When do the charges 2 and −5 bind the state (0,0,1)?

An electron in ℝ³ has H = −½Δ − 2/r_A + 5/r_B in atomic units, with A and B fixed R apart. In ξ = (r_A+r_B)/R and η = (r_B−r_A)/R, that state has axial angular momentum m = 1, no node in ξ and no node in η. We enclose the critical distance R* beyond which its energy E is negative.

Bounds are rounded outwards (lower ones down, upper ones up). Gaps and percentages come from the printed bounds, and the last table's shares are rounded down.

Far apart it is A's n = 2 parabolic state with n₁ = 0 and n₂ = 0, and E ≈ −1/2 + 5/R, whose first two terms cancel at R = 10. By scaling, a level once bound stays so as R grows. At zero energy, 2r_Ar_B·H splits into X = −∂(ξ²−1)∂ + 1/(ξ²−1) + 3Rξ and Y = −∂(1−η²)∂ + 1/(1−η²) − 7Rη. The state is bound exactly when X's lowest eigenvalue α and Y's lowest β have α + β < 0.
Put κ² = 6R and x = κ(ξ−1). Expand in Laguerre functions, f = √x e^(−x/2) Σ cₖLₖ⁽¹⁾(x), whose squared norms go as the binomials C(k+1,1). X is the diagonal κ(2k+2) + κ²/2 + ¼, plus D†D with D = x d/dx + ½, minus 0.5κ/(x+2κ). D†D is a sum of squares, Σ ¼C(k+1,1)[k·cₖ₋₁ − (k+2)cₖ₊₁]². The last term is −1/4 plus more squares, since f²x/(x+2κ) is the minimum of (f−d)² + xd²/(2κ) over a second series d with coefficients dₖ. On series Σ (2l+1)uₗPₗ⁽¹⁾(η) of associated Legendre functions, Y has the form Σ C(l+1,2)[(2l+1)(l²+l−7R)uₗ² + 7R(l+2)(uₗ−uₗ₊₁)²]. Dropping squares lowers every eigenvalue, setting coefficients to zero raises it, and the negative pivots of Gaussian elimination count a form's negative eigenvalues. Forms are shown rounded, but their pivots come from the exact ones.

Take κ = 7.5, so R = 9.375, and drop the squares that reach k ≥ 3 or l ≥ 9. X − 43.5 leaves a tail ≥ 44.6 and
−0.375c₀² + 29.25c₁² + 88.88c₂² + 0.25(2c₁)² + 0.5(c₀ − 3c₂)² + 0.25(c₀ − d₀)² + 0.5(c₁ − d₁)² + 0.75(c₂ − d₂)² + 0.03333(d₀ − d₁)² + 0.1(d₁ − d₂)²,
with the pivots 0.283 (d₀), 0.154 (c₀), 0.624 (d₁), 30.3 (c₁), 0.834 (d₂), 78.7 (c₂), so α ≥ 43.5. Y + 43.5 leaves a tail ≥ 67.8 and this matrix:
l | diagonal | to l+1 | pivot
1 | 136.5 | −196.9 | 137
2 | 742.5 | −787.5 | 459
3 | 2331 | −1969 | 979
4 | 5715 | −3938 | 1754
5 | 12128 | −6891 | 3289
6 | 23342 | −11025 | 8904
7 | 41790 | −16538 | 28139
8 | 47061 | – | 37342
With no negative pivot, β ≥ −43.5, so R* ≥ 9.375.

Take κ = 7.7, so R = 5929/600, and zero the coefficients with k ≥ 3 or l ≥ 9. X − 46 leaves the form
−0.955c₀² + 28.89c₁² + 89.54c₂² + 0.25(2c₁)² + 0.5(c₀ − 3c₂)² + 0.75(2c₁)² + (3c₂)² + 0.25(c₀ − d₀)² + 0.5(c₁ − d₁)² + 0.75(c₂ − d₂)² + 0.03247(d₀ − d₁)² + 0.09740(d₁ − d₂)² + 0.1948d₂²,
with the pivots 0.282 (d₀), −0.426 (c₀), 0.628 (d₁), 33.0 (c₁), 1.03 (d₂), 109 (c₂), so α < 46. Y + 46 leaves this matrix:
l | diagonal | to l+1 | pivot
1 | 144 | −207.5 | 144
2 | 780 | −830.1 | 481
3 | 2436 | −2075 | 1003
4 | 5940 | −4150 | 1648
5 | 12540 | −7263 | 2091
6 | 24024 | −11621 | −1203
7 | 42840 | −17431 | 155079
8 | 72216 | – | 70257
With one negative pivot, β < −46, so R* < 5929/600.

With R tuned, longer cuts close in on R*:
Laguerre terms | Legendre terms | R* ≥ | R* < | gap/R* | time
2 | 2 | 3 | 1478 | 15382% | 6 ms
2 | 4 | 6.8 | 11.1 | 45% | 6 ms
2 | 6 | 9.11 | 9.66 | 5.7% | 6 ms
3 | 8 | 9.5850 | 9.5896 | 0.048% | 8 ms
4 | 10 | 9.5879 | 9.5891 | 0.013% | 9 ms
6 | 10 | 9.588957 | 9.588976 | 0.00020% | 10 ms
9 | 12 | 9.58897383 | 9.58897386 | 3.1×10⁻⁷% | 20 ms
The estimate 10 was 4.3% too large.

Past 9.59, separation at E < 0 encloses the energy:
R | E | share of −1/2, at least | large-R series
11 | [−0.0587, −0.0586] | 11% | −0.0455
12 | [−0.0932, −0.0931] | 18% | −0.0833
15 | [−0.172, −0.171] | 34% | −0.167
19 | [−0.239, −0.238] | 47% | −0.237
29 | [−0.329, −0.328] | 65% | −0.328
48 | [−0.396, −0.395] | 79% | −0.396